CO¹³⁺ at a bond length of 0.3 in a magnetic field of 30: a lower bound from the local energy, built term by term

An electron moves around two fixed nuclei on the z axis: A, of charge 8, at z = −0.15, and B, of charge 6, at z = 0.15. Its distances are a from A, b from B and ρ from the axis. A magnetic field of strength 30 is parallel to z. In the symmetric gauge, and with spin left out, it adds 30²/8 times the squared distance from the axis. E is the lowest level with angular momentum 0 about the z axis. In atomic units, without the constant Coulomb energy between A and B,
  H = −∇²/2 + V, with V = −8/a − 6/b + 225ρ²/2.
A large variational calculation gives E ≈ −51.6624 (computed), and the continuum starts at 15. The task is to prove a lower bound without a basis set.

Use the prolate spheroidal coordinates λ = 10(a + b)/3 and μ = 10(a − b)/3, and let p = λ² − μ², so that λ ≥ 1, −1 ≤ μ ≤ 1 and V = 81(1 − μ²)(λ² − 1)/32 − 280λ/(3p) + 40μ/(3p). The lowest state is unique and has no nodes, so it is a function of λ and μ. With Δ = ∇²,
  |∇λ|² = 400(λ² − 1)/(9p), |∇μ|² = 400(1 − μ²)/(9p), ∇λ·∇μ = 0, Δλ = 800λ/(9p), Δμ = −800μ/(9p).

The local energy of φ = exp(−S) is
  W = Hφ/φ = V + ΔS/2 − |∇S|²/2.
For any state ψ of this form, integration by parts gives ⟨ψ|H − W|ψ⟩ = ∫|∇ψ − ψ∇φ/φ|²/2 ≥ 0, so E ≥ inf W (Barta's inequality). Here S must be finite inside the region. It may have cusps, but no kink across a surface, which would add a delta function to W. W is concave in the coefficients of S, so optimizing them is a convex problem with one constraint for each configuration, and only a few constraints are active. Adding a multiple of f to S changes W at the rate Δf/2 − ∇S·∇f. It can raise the best bound by at most its coefficient times the sum of these rates, weighted by the active constraints' Lagrange multipliers. Limits are for ε → 0⁺. Where W diverges, the constraint is that its leading coefficient is not negative, and the rates are those of that coefficient. The rates use the printed coefficients. Multipliers and optimized values are only computed. The multipliers add up to 1, apart from those where W diverges, and negligible ones are left out. “Proved” means that W ≥ the bound, with its denominators cleared, was verified rigorously for all configurations by Bernstein subdivision. Proved bounds are rounded down, and the gaps and their percentages come from the bounds and E as printed.

Start with S = αλ + βμ, for which
  W = −200α²(λ² − 1)/(9p) − 200β²(1 − μ²)/(9p) + 81(1 − μ²)(λ² − 1)/32 + 40(10α − 21)λ/(9p) + 40(3 − 10β)μ/(9p).
With β = 0.3 and α = 2.1, E ≥ −98 is proved, which leaves a gap of 46 to the computed E.
At the optimum, the active constraints are:
  (1) λ = 2, μ = 1 (on the axis, 0.15 from B): W = −200α²/9 + 800α/27 − 400β/27 − 520/9, multiplier 1
  (2) λ = 1, μ = ε − 1 (at A): εW → 200α/9 + 200β/9 − 160/3, multiplier 1.8
  (3) λ = 1 + ε, μ = 1 (at B): εW → 200α/9 − 200β/9 − 40, multiplier 1.1
Constraint (1) lies on μ = 1, where
  W = −200α²/9 + 40(3 − 10β)/(9(λ² − 1)) + 40(10α − 21)λ/(9(λ² − 1)).

Each new term comes from a scan of simple ones, with constants sized from the variational wave function. Every candidate in turn is added, with all the coefficients roughly optimized, and one is picked by how much of the gap it closes, with a penalty for a long Δf. The other candidates shown are sampled afterwards, favouring those that gain, but leaving out any that beat it or nearly tie. Pairs of the candidates shown are tried too, though some may be skipped. A pair is kept only if it looks clearly better than those tried that include the term picked and have no tiny coefficient. The search also tries dropping a term that it added earlier, or changing any constant in it. These tries are reported only when they are adopted.

Round 1. About 80 candidates are tried for a term γf, including these:
  f = (1 − μ²)(λ² − 1)/λ², Δf = 800(3/λ⁴ − 3μ²/λ⁴ − 1 − 2μ²/λ² + 3μ²)/(9p).
  f = μ², Δf = 800(1 − 3μ²)/(9p).
  f = ln(1 + μ²), Δf = (800(1 − 3μ²)/(1 + μ²) + 1600(μ⁴ − μ²)/(1 + μ²)²)/(9p).
  f = 1/(0.5 + λ + μ), Δf = −3200/(9(1 + 2λ + 2μ)³(λ + μ)).
  f = μ²/λ², Δf = 800(1/λ² − 3μ²/λ⁴ − 2μ²/λ²)/(9p).
  f = λ², Δf = 800(3λ² − 1)/(9p). It makes ε²W → −800γ²/9 at λ = 1/ε + 1, μ = 1, so γ = 0.
  f = ln(4 − μ), Δf = (800μ/(4 − μ) − 400(1 − μ²)/(4 − μ)²)/(9p).
With all the coefficients optimized again:
  f | rates at (1), (2), (3) | weighted sum | best γ | bound
  (1 − μ²)(λ² − 1)/λ² | 22, 0, 0 | 22 | no gain (meaning under about 1% of what is left to gain)
  μ² | −30, −44, −44 | −160 | −0.40 | −56
  ln(1 + μ²) | −15, −22, −22 | −79 | −0.66 | −59
  1/(0.5 + λ + μ) | 7.4, −180, 0 | −320 | no gain
  μ²/λ² | 17, −89, −89 | −240 | −0.73 | −80
  ln(4 − μ) | 4.9, −4.4, 7.4 | 5.1 | 13 | −55
Keep ln(4 − μ), so that S = αλ + βμ + γ ln(4 − μ).
With γ = 13, β = 3.68 and α = 1.45, E ≥ −54.9 is proved, which leaves a gap of 3.2.
At the optimum, the active constraints are:
  (1) λ = 1.42, μ = −0.73 (0.10 from A): multiplier 0.66
  (2) λ = 1.36, μ = 0.65 (0.11 from B): multiplier 0.34

Round 2. About 70 candidates are tried for a term δf, including these:
  f = λμ, Δf = 0.
  f = μ²/(1 + μ²), Δf = (800(1 − 3μ²)/(1 + μ²) + 800(7μ⁴ − 5μ²)/(1 + μ²)² + 3200(μ⁴ − μ⁶)/(1 + μ²)³)/(9p).
  f = λ(1 − μ²)(λ² − 1)/(2 + λ), Δf = (−800(3λ − 5λ³ − λμ² + 3λ³μ²)/(2 + λ) − 800(1 − 5λ² − μ² + 4λ⁴ + 5λ²μ² − 4λ⁴μ²)/(2 + λ)² + 800(λ − 2λ³ − λμ² + λ⁵ + 2λ³μ² − λ⁵μ²)/(2 + λ)³)/(9p).
  f = μ².
With all the coefficients optimized again:
  f | rates at (1), (2) | weighted sum | best δ | bound
  λμ | 14, −20 | 2.4 | no gain
  μ²/(1 + μ²) | −7.8, −12 | −9.2 | −0.064 | −54.2
  λ(1 − μ²)(λ² − 1)/(2 + λ) | 11, 17 | 13 | 0.11 | −53.5
  μ² | 1.1, −3.6 | −0.50 | no gain
Keep λ(1 − μ²)(λ² − 1)/(2 + λ), so that S = αλ + βμ + γ ln(4 − μ) + δλ(1 − μ²)(λ² − 1)/(2 + λ).
With δ = 0.11, γ = 12, β = 3.44 and α = 1.4, E ≥ −53.57 is proved, which leaves a gap of 1.9.
At the optimum, the active constraints are:
  (1) λ = 1.41, μ = −0.71 (0.11 from A): multiplier 0.75
  (2) λ = 1.23, μ = 0.7 (0.080 from B): multiplier 0.2
  (3) λ = 3, μ = −0.3 (0.41 from A): multiplier 0.05

Round 3. About 70 candidates are tried for a term ηf, including these:
  f = μ/(0.5 + λ), Δf = (−800μ/(0.5 + λ) − 800λμ/(0.5 + λ)² + 800μ(λ² − 1)/(0.5 + λ)³)/(9p).
  f = ln(2 + μ), Δf = (400(μ² − 1)/(2 + μ)² − 800μ/(2 + μ))/(9p).
  f = (1 − μ²)(λ² − 1)/(0.5 + λ)², Δf = (1600(λ² − μ²)/(0.5 + λ)² + 4800(λ − λ³ − λμ² + λ³μ²)/(0.5 + λ)³ + 2400(1 − 2λ² − μ² + λ⁴ + 2λ²μ² − λ⁴μ²)/(0.5 + λ)⁴)/(9p).
  f = λ/(5 + λ), Δf = (800λ/(5 + λ) + 800(1 − 2λ²)/(5 + λ)² + 800(λ³ − λ)/(5 + λ)³)/(9p).
  f = μ²/(0.1 + μ²), Δf = (800(1 − 3μ²)/(0.1 + μ²) + 800(7μ⁴ − 5μ²)/(0.1 + μ²)² + 3200(μ⁴ − μ⁶)/(0.1 + μ²)³)/(9p).
  f = μ²/(1 + μ²).
  f = μ/(2 + λ), Δf = (−800μ/(2 + λ) − 800λμ/(2 + λ)² + 800μ(λ² − 1)/(2 + λ)³)/(9p).
With all the coefficients optimized again:
  f | rates at (1), (2), (3) | weighted sum | best η | bound
  μ/(0.5 + λ) | 0.42, −17, −2.5 | −3.2 | −0.046 | −53.42
  ln(2 + μ) | 1.0, −11, −2.5 | −1.6 | −0.24 | −53.23
  (1 − μ²)(λ² − 1)/(0.5 + λ)² | −6.2, 3.9, −12 | −4.5 | −0.053 | −53.28
  λ/(5 + λ) | −0.73, 2.2, −4.9 | −0.35 | −1.7 | −53.05
  μ²/(0.1 + μ²) | −12, −25, −6.4 | −14 | −0.0096 | −53.36
  μ²/(1 + μ²) | −6.7, −19, 4.0 | −8.6 | −0.11 | −52.64
  μ/(2 + λ) | 1.5, −8.8, −1.4 | −0.71 | −0.13 | −53.44
Keep μ²/(1 + μ²), so that S = αλ + βμ + γ ln(4 − μ) + δλ(1 − μ²)(λ² − 1)/(2 + λ) + ημ²/(1 + μ²).
With η = −0.11, δ = 0.107, γ = 10.6, β = 3.096 and α = 1.392, E ≥ −52.66 is proved, which leaves a gap of 1.0.
At the optimum, the active constraints are:
  (1) λ = 1.37, μ = −0.79 (0.087 from A): multiplier 0.47
  (2) λ = 1.22, μ = −0.12 (0.17 from A): multiplier 0.22
  (3) λ = 2.09, μ = −0.36 (0.26 from A): multiplier 0.2
  (4) λ = 1.26, μ = 0.8 (0.069 from B): multiplier 0.11

Round 4. About 70 candidates are tried for a term ζf, including these:
  f = ln(0.5 + λ), Δf = (800λ/(0.5 + λ) − 400(λ² − 1)/(0.5 + λ)²)/(9p).
  f = 1/(3 + λ + μ), Δf = −800/(3(3 + λ + μ)³(λ + μ)).
  f = 1/λ, Δf = −800/(9λ³p).
  f = ln(2 + λ), Δf = (800λ/(2 + λ) − 400(λ² − 1)/(2 + λ)²)/(9p).
With all the coefficients optimized again:
  f | rates at (1), (2), (3), (4) | weighted sum | best ζ | bound
  ln(0.5 + λ) | −2.5, 6.1, −16, 6.7 | −2.3 | −0.17 | −52.43
  1/(3 + λ + μ) | −0.46, 0.53, 2.2, 0.83 | 0.43 | 0.46 | −52.52
  1/λ | 10, −1.8, 12, 1.4 | 6.9 | 0.036 | −52.51
  ln(2 + λ) | −0.27, 3.9, −9.8, 4.7 | −0.71 | −0.65 | −52.38
Keep ln(2 + λ), so that S = αλ + βμ + γ ln(4 − μ) + δλ(1 − μ²)(λ² − 1)/(2 + λ) + ημ²/(1 + μ²) + ζ ln(2 + λ).
With ζ = −0.7, η = −0.09, δ = 0.078, γ = 10.6, β = 3.09 and α = 1.6244, E ≥ −52.42 is proved, which leaves a gap of 0.76.

In all, S = 1.6244λ + 3.09μ + 10.6 ln(4 − μ) + 0.078λ(1 − μ²)(λ² − 1)/(2 + λ) − 0.09μ²/(1 + μ²) − 0.7 ln(2 + λ)
gives E ≥ −52.42. The gap is 1.6% of the first one, and 1.1% of the binding energy. Optimized, all the terms give −52.38, and leaving out one that was added earlier would give:
  without ln(4 − μ): −64.1
  without λ(1 − μ²)(λ² − 1)/(2 + λ): −54.0
  without μ²/(1 + μ²): −53.06